Bounds on the charge gap of a C₉H₉ radical with one triangle in the Pariser–Parr–Pople model

The molecule is C₉H₉, with the SMILES [CH2]C(=C)C=C1C=C1C=C. Its nine carbons, numbered in that order, have one π orbital each, and the nine bonds are 1–2–3, 4–5–6–7–8–9, 2–4 and 5–7. The Hamiltonian is H = −t Σ hᵢⱼ + U Σ nᵢ↑nᵢ↓ + Σ Vᵢⱼ(nᵢ − 1)(nⱼ − 1), where hᵢⱼ = Σσ (c†ᵢσ cⱼσ + h.c.) hops along a bond. Here t = 2.4 eV and U = 11.26 eV. The geometry is idealized as flat, with bonds of 1.4 Å, regular rings, radial bonds from the rings and 120° angles in the chains; 1–2–4–5, 2–4–5–7 and 5–7–8–9 are trans. The last sum has each pair of atoms once. At r Å apart, Vᵢⱼ is Ohno's form U/√(1 + (Ur/14.4)²) rounded to 0.01 eV, which at the shortest distances gives 7.59 eV at 1.40 Å, 5.25 eV at 2.425 Å and 4.81 eV at 2.705 Å.

E(N) is the lowest energy of this finite lattice model with N π electrons and any spin. We bound Δ = E(10) + E(8) − 2E(9), the model's ionization energy less its electron affinity.

Bounds are rounded outwards (lower ones down, upper ones up). Differences and percentages come from the printed numbers.

The Hückel levels are −5.7185, −4.1146, −2.5145, −0.5082, 0, 1.4062, 2.8146, 3.9393 and 4.6957 eV, so nine free electrons leave an open shell, with one in the orbital at 0 eV. Atom by atom, the frontier orbital is (0.71, 0, −0.71, 0, 0, 0, 0, 0, 0) at 0 eV. The interaction alone is least for occupations such as 111111110, 111111111 and 211111111, with 8, 9 and 10 electrons.

energy | N = 8 | N = 9 | N = 10 | second difference
free electrons | −25.7116 | −25.7116 | −25.7116 | 0.0000
least interaction energy | 0 | 0 | 11.26 | 11.26
best determinant found (upper bounds) | −19.852 | −16.790 | −7.797 | 5.931
Lanczos vector (upper bounds) | −20.578 | −17.958 | −8.546 | 6.792

The Lanczos vectors have spins 1, 1/2 and 0. To prove Δ > 0, lower bounds on E(8) and E(10) must add up to more than 2×(−17.958) = −35.916 eV. For each N we minimize ⟨H⟩ over moments for which ⟨A†B⟩ is a positive semidefinite matrix and ⟨A†(Σnᵢ − N)⟩ = 0, and verify the dual solution in interval arithmetic. For N = 9 every multiplet has a member with total Sᶻ = ½, so that is fixed too. Rung 0 draws A and B from 1, cᵢσ, nᵢ, nᵢ↑nᵢ↓, cᵢ↑cᵢ↓ and the spins Sᵢ, and each later rung adds a family, all together with adjoints, spin-rotated images and i ↔ j.

rung | added | most moments | seconds | E(8) ≥ | E(9) ≥ | E(10) ≥ | Δ ≥ | Δ ≤
0 | – | 495 | 0.5 | −26.691 | −24.991 | −14.741 | −5.516 | 20.858
1 | nᵢ↓cᵢ↑ on the 9 atoms | 711 | 0.6 | −24.049 | −20.989 | −12.255 | −0.388 | 12.854
2 | c†ᵢσ cⱼσ′ and cᵢσ cⱼσ′ on the 9 bonds | 1845 | 6.7 | −21.791 | −18.708 | −9.931 | 4.194 | 8.292
3 | Sᶻᵢcⱼ↑ + S⁻ᵢcⱼ↓ on the 9 bonds | 2541 | 13 | −21.423 | −18.451 | −9.538 | 4.955 | 7.778
4 | nᵢcⱼ↑ on the 9 bonds | 3649 | 36 | −21.242 | −18.292 | −9.331 | 5.343 | 7.460

Rung 2 is the first to prove Δ > 0. By the last, nine electrons are favoured over both 8 and 10 for every chemical potential between −17.958 + 21.242 = 3.284 and −9.331 + 17.958 = 8.627 eV. The last brackets on the three energies are 0.664, 0.334 and 0.785 eV wide, which makes that on Δ 2.117 eV wide, or 31% of the trial states' |Δ|.

Rung 3 gives these bounds when it is told less about the sector.

rung 3 with | E(8) ≥ | E(9) ≥ | E(10) ≥ | Δ ≥ | Δ ≤
no condition on Sᶻ | −21.423 | −18.505 | −9.538 | 4.955 | 7.886
only ⟨Σnᵢ⟩ = N | −21.425 | −18.505 | −9.540 | 4.951 | 7.886

These are some of the last rung's uncertified moments, with the trial states' in brackets.

moment | N = 8 | N = 9 | N = 10
⟨n₁⟩ | 0.815 (0.897) | 1.015 (1.020) | 1.203 (1.122)
⟨n₂⟩ | 0.962 (0.989) | 0.985 (0.981) | 0.995 (0.949)
⟨n₃⟩ | 0.875 (0.944) | 1.036 (1.042) | 1.183 (1.102)
⟨n₄⟩ | 0.993 (0.927) | 1.135 (1.142) | 1.232 (1.358)
⟨n₅⟩ | 0.902 (0.841) | 0.977 (0.996) | 0.945 (0.862)
⟨n₆⟩ | 0.805 (0.787) | 0.904 (0.896) | 1.102 (1.214)
⟨n₇⟩ | 0.814 (0.771) | 0.933 (0.928) | 1.025 (1.032)
Σ⟨nᵢ↑nᵢ↓⟩ | 1.121 (1.170) | 1.484 (1.531) | 2.127 (2.224)

For the plain Hubbard model on the same graph, in units of t, rung 3 gives:

model | E(8) | E(9) | E(10) | Δ ≥ | trial Δ | Δ ≤
Hubbard, U = 1t | [−9.165, −9.085] | [−8.753, −8.710] | [−7.952, −7.918] | 0.303 | 0.417 | 0.503
Hubbard, U = 2t | [−8.094, −7.943] | [−7.193, −7.067] | [−5.734, −5.491] | 0.306 | 0.700 | 0.952
Hubbard, U = 4t | [−6.639, −6.345] | [−5.050, −4.794] | [−2.301, −1.883] | 0.648 | 1.360 | 1.872